Weighted clusters for the spin-1/2 XXZ model in a field on a six-coordinated trigonal net, J = (1, 1), Δ = 2, h = 1.2

Spins 1/2 sit on an infinite six-coordinated trigonal net. Its 3D cell has three sites (A1 to A3), and A2(1,1,0) is A2 shifted by (1,1,0) cells. Each cell's nine bonds form two symmetry classes:
class 1, J₁ = 1: A1–A2, A1–A2(1,1,0), A1–A3(1,0,0), A1–A3(0,0,1), A2–A3, A2–A3(0,−1,1) (making a connected net)
class 2, J₂ = 1: A1–A2(0,1,0), A1–A3, A2–A3(0,−1,0) (making triangles)
H = Σ J (SˣᵢSˣⱼ + SʸᵢSʸⱼ + Δ SᶻᵢSᶻⱼ) − h Σ Sᶻᵢ counts each bond once, with Δ = 2, h = 1.2 and ħ = 1. Bound the ground-state energy per site, e.

Bounds are rounded outwards (lower ones down, upper ones up). Gaps and percentages come from the printed numbers.

Let t₁, t₂ be the means of ⟨SˣSˣ + SʸSʸ⟩ over each class, z₁, z₂ those of ⟨SᶻSᶻ⟩ over each class and m that of ⟨Sᶻ⟩ over the sites. Then e = 2t₁ + t₂ + 4z₁ + 2z₂ − 1.2 m. Let each bond take the field 0.2 |J| from each end. One bond splits by its total Sᶻ, with levels −1, 0, 0.3, 0.7. Term by term, e ≥ −3 × 1 = −3.0000.

Any state bounds e from above. These repeat a unit along the given cell vectors, perhaps with commuting or disjoint gates on top, so that interval arithmetic can evaluate them on the infinite lattice.
optimized unit | repeated by | e ≤
three unentangled spins | (1,0,0) (0,1,0) (0,0,1) | −0.7033
three spins with 9 commuting gates exp(−iθSᶻSᶻ), one a bond, in local axes | (1,0,0) (0,1,0) (0,0,1) | −0.7992
one 15-site cluster | (1,1,−1) (1,0,1) (0,2,1) | −0.7711
one 15-site cluster joined by three 4-site and one 3-site gate | (1,1,0) (1,−1,−1) (0,1,−2) | −0.7989

For Anderson's cluster bound, spread one cell's total couplings, 6 for t₁, 3 for t₂, 12 for z₁, 6 for z₂ and −3.6 for m, over the matching terms in a cluster, to make an operator W. Averaged over its symmetry copies, ⟨W⟩ = 3e in the ground state, so e ≥ λ/3 for its lowest eigenvalue λ. The weights can be tuned, and other terms added with weights that cancel over equivalent places, since neither changes that average. These are six of 50 clusters tried with tuned weights, each the best trade-off of bound and simplicity in its size range, except IV, picked as a weaker contrast:
I, A1 with four of its six neighbours: A1, A3, A2(0,1,0), A2, A3(0,0,1)
II, A1 with its six neighbours: A1, A3, A2(0,1,0), A2, A3(0,0,1), A3(1,0,0), A2(1,1,0)
III, A1 with its six neighbours and two further sites: A1, A3, A2(0,1,0), A1(−1,0,0), A3(1,0,0), A2(1,1,0), A1(1,0,0), A2, A3(0,0,1)
IV, a class-2 triangle with six of its nine neighbours: A1, A3, A2(0,1,0), A1(0,1,0), A1(0,0,−1), A3(1,0,0), A3(0,1,0), A2(1,1,0), A2(0,1,−1)
V, a class-2 triangle with its nine neighbours: A1, A3, A2(0,1,0), A2, A1(−1,0,0), A3(0,0,1), A1(0,1,0), A1(0,0,−1), A3(1,0,0), A3(0,1,0), A2(1,1,0), A2(0,1,−1)
VI, A1 with its six neighbours and seven further sites: A1, A3, A2(0,1,0), A1(−1,0,0), A2, A3(0,0,1), A3(1,0,0), A2(1,1,0), A1(0,1,0), A1(0,0,−1), A3(1,1,0), A2(1,1,−1), A3(0,1,0), A2(0,1,−1)

The table has certified lower bounds on e, with the number of free weights in brackets. The gap is from a row's best bound to the best trial state's energy, relative to that energy's magnitude, 0.7992.
cluster | sites | bonds by class | equal weights | tuned weights | added pair terms | added three-site terms | gap | seconds
I | 5 | 4+3 | −1.2682 | −1.0661 (6) | none free | −1.0394 (12) | 30% | 0.2
II | 7 | 6+4 | −1.2142 | −0.9443 (11) | none free | −0.9365 (20) | 17% | 0.5
III | 9 | 8+6 | −1.2453 | −0.9378 (17) | −0.9283 (23) | −0.9172 (59) | 15% | 3
IV | 9 | 6+6 | −1.3639 | −1.1395 (3) | none free | none free | 43% | 0.8
V | 12 | 12+6 | −1.0743 | −0.9049 (6) | −0.9049 (8) | −0.9047 (11) | 13% | 4
VI | 14 | 16+6 | −1.1578 | −0.9035 (27) | −0.9008 (75) | not run | 13% | 50
On VI, tuned weights close 71% of the gap from −1.1578 and added pair terms 0.75%. The 7 sites of II beat the 9 of IV by 0.203.

Number the sites of V from 1 to 12. Each row's terms share its weight evenly.
for | terms | equal weight | mean in a ground state of that W | tuned weight
t₁ | 1–4, 1–6, 2–4, 2–5, 3–5, 3–6 | 3 | −0.114 | 3.242
t₁ | 1–9, 1–11, 2–8, 2–12, 3–7, 3–10 | 3 | −0.255 | 2.758
t₂ | 1–2, 1–3, 2–3 | 1.5 | −0.022 | 2.514
t₂ | 7–10, 8–12, 9–11 | 1.5 | 0.090 | 0.486
z₁ | 1–4, 1–6, 2–4, 2–5, 3–5, 3–6 | 6 | −0.146 | 7.972
z₁ | 1–9, 1–11, 2–8, 2–12, 3–7, 3–10 | 6 | −0.185 | 4.028
z₂ | 1–2, 1–3, 2–3 | 3 | 0.064 | 4.545
z₂ | 7–10, 8–12, 9–11 | 3 | 0.160 | 1.455
m | 1, 2, 3 | −0.9 | −0.284 | −2.252
m | 4, 5, 6 | −0.9 | 0.463 | −0.751
m | 7, 8, 9, 10, 11, 12 | −1.8 | 0.410 | −0.597
Equal weights let m be −0.284 on site 1 but 0.463 on the equivalent site 4. Tuning gives these two terms the weights −0.75 and −0.25, and both means become 0.091 in a mixture of the tuned W's lowest states. For total Sᶻ = −2, −1, 0, 1, 2, W's lowest levels are −2.6598, −2.7035, −2.7149, −2.7146, −2.7146, and no other sector goes below the least of them. With these rounded weights, interval Cholesky factorization proves W ≥ −2.7149, so e ≥ −0.9050. The table's −0.9049 comes from a separate certificate, with the weights tuned to seven decimals.

The best lower bound is the table's entry for VI with added pair terms, whose certificate isn't printed. So −0.9008 ≤ e ≤ −0.7992, which is 0.0959 to 0.1975 below the unentangled state's −0.7033. Diagonalizing 12 sites with periods (1,1,−1) (1,0,1) (1,−1,−1) gives an uncertified −0.8433.
uncertified mean | optimum of cluster VI | best trial state | difference × coefficient in e
t₁ | −0.1408 | −0.0649 | 0.1518
t₂ | −0.0696 | −0.0569 | 0.0127
z₁ | −0.0878 | −0.0722 | 0.0624
z₂ | −0.0442 | −0.0714 | −0.0544
m | 0.0915 | 0.1507 | −0.0710
The last column adds up to 0.1015, which differs from cluster VI's gap of 0.1016 owing to rounding.

Retuning cluster V, without added terms, at other values of h gives these bounds, beside some of its uncertified means:
h | e ≥ | m
0.45 | −0.8649 | 0.02
0.7 | −0.8711 | 0.03
0.95 | −0.8848 | 0.07
1.45 | −0.9303 | 0.11
1.7 | −0.9598 | 0.12
2.2 | −1.0273 | 0.14
Used as a trial state at another h, the original ground state has energy e + (−m)(h − 1.2), which can't be below that row's bound. Since e ≤ −0.7992, h = 2.2 gives m ≤ (−1.0273 + 0.7992)/(−1) ≤ 0.229 and h = 0.45 gives m ≥ (−0.8649 + 0.7992)/0.75 ≥ −0.088.